Ground state of 14 particles with the Yukawa repulsion exp(−2r)/r on an open cylinder

14 identical classical particles lie on the cylinder ρ = 1, 0 ≤ z ≤ 4 (ρ is the distance from the z axis). Each of the 91 pairs adds v = exp(−2r)/r, with r the straight-line distance. Enclose the lowest energy E₀ over all configurations.

Bounds, including the cost of any other n, are rounded outwards (lower ones down, upper ones up). Gaps come from the printed bounds, and shares of the gap are rounded so that they add up.

The tangent in r² at r = 3.28 gives v ≥ 0.0020633 − 0.00015167r² (rounded outwards). All points lie in a ball of squared radius 5, so Σ_pairs r² ≤ 980, and E₀ ≥ 0.03. A regular 14-gon at ρ = 1 has the distances 0.445, 0.868, 1.247, 1.564, 1.802, 1.95, 2. Unrounded, they give v = 0.923, 0.203, 0.0662, 0.0280, 0.0151, 0.0104, 0.00916, so E₀ ≤ 17.6.

The best of 600 numerical descents (point group C2), with its particles grouped by place on the meridian, and with distances and energies from the unrounded positions:
particles | ρ | z | azimuths φ (°) | nearest r | Σv within
4 | 1 | 0 | 0 88 183 274 | 1.36 to 1.44 | 0.1869
3 | 1 | 1.36 to 1.47 | 13 132 243 | 1.49 to 1.55 | 0.0553
3 | 1 | 2.53 to 2.64 | 76 187 306 | 1.49 to 1.55 | 0.0553
4 | 1 | 4 | 45 136 231 319 | 1.36 to 1.44 | 0.1869
Pairs between rows add 0.1784 (1 with 2), 0.0135 (1 with 3), 0.0008 (1 with 4), 0.1883 (2 with 3), 0.0135 (2 with 4), 0.1784 (3 with 4). The total, verified and rounded up, gives E₀ ≤ 1.0573.

Let K(x, x′) = Σ_m K_m(s, s′) cos m(φ − φ′), s being the place on the meridian. If each K_m is a positive semidefinite form in a few functions of s, then Σ_ij K, with i = j included, is a sum of squares. Subtracting it and sharing the one-body terms among the pairs gives E₀ ≥ 91 min [v − 2K(x, x′) + W(x) + W(x′)] with W = −K(x, x)/13. With functions adapted to the trial configuration above, a semidefinite program picks K at sampled positions, and the minimum is then bounded rigorously on small cells that cover all positions. Its dual, the relaxed optimum, is a pair distribution that no configuration need have. The table gives its (uncertified) particle count and mean z in zones cut midway between the rows above. Gaps are relative to 14a|v′(a)| = 2.12, with a = 1.44 the median nearest distance.
functions for m = 0, 1, … | relaxed optimum | lower bound | gap | seconds
4 3 | 4.01 at 0.04, 3.01 at 1.4, 2.97 at 2.6, 4.01 at 3.97 | 0.562 | 23% | 4.0
5 4 2 | 4.54 at 0.02, 2.74 at 1.7, 2.17 at 2.36, 4.55 at 3.98 | 0.816 | 11% | 4.2
7 6 5 3 | 3.99 at ≈0, 3.01 at 1.39, 3.01 at 2.61, 3.99 at 4 | 1.0328 | 1.2% | 6.4
9 8 7 6 5 4 | 3.84 at ≈0, 3.16 at 1.37, 3.16 at 2.63, 3.84 at 4 | 1.0443 | 0.61% | 8.1
12 11 11 10 9 8 6 4 | 3.85 at ≈0, 3.15 at 1.38, 3.15 at 2.63, 3.85 at 4 | 1.0462 | 0.52% | 16

A harmonic costs nothing on a thin ring where its own sum vanishes. On the trial's first row of 4, the unrounded angles give Σ_ij cos m(φ − φ′) = 0.01, 0.0001, 0.12, 15.58, 0.32, 0.01, 0.62 for m = 1 to 7. Of the best kernel's gap of 0.0111 (with shares from unrounded values), 69% is the trial's Σ_ij K, led by m = 3 (33%), m = 4 (13%), m = 0 (10%) and m = 1 (6%). Passing from sampled positions to whole cells loses 8%, and the rest is pairs above the minimum.

The number n of particles with 0.625 < z < 3.375 is 6 in the trial and 6.3 in the best kernel's relaxed optimum. Once n is fixed, pairs with two, one or no particles there can have separate minima. For n = 6 a new kernel gives 15 × 0.0058053 + 48 × 0.0121603 + 28 × 0.0134888 ≥ 1.0484. One more kernel is made for n = 0 to 5 together and one for n = 7 to 14 together (59 s in all), and each n takes the best bound from any kernel, the earlier ones included:
n | E, at least
0 to 3 | 1.1984
4 | 1.1551
5 | 1.1010
6 | 1.0484
7 | 1.0684
8 | 1.1163
9 to 14 | 1.1569
Every ground state thus has n = 6, and any other n costs at least 0.011 more. In all, 1.0484 ≤ E₀ ≤ 1.0573, a gap of 0.42% against the tangent's 48%.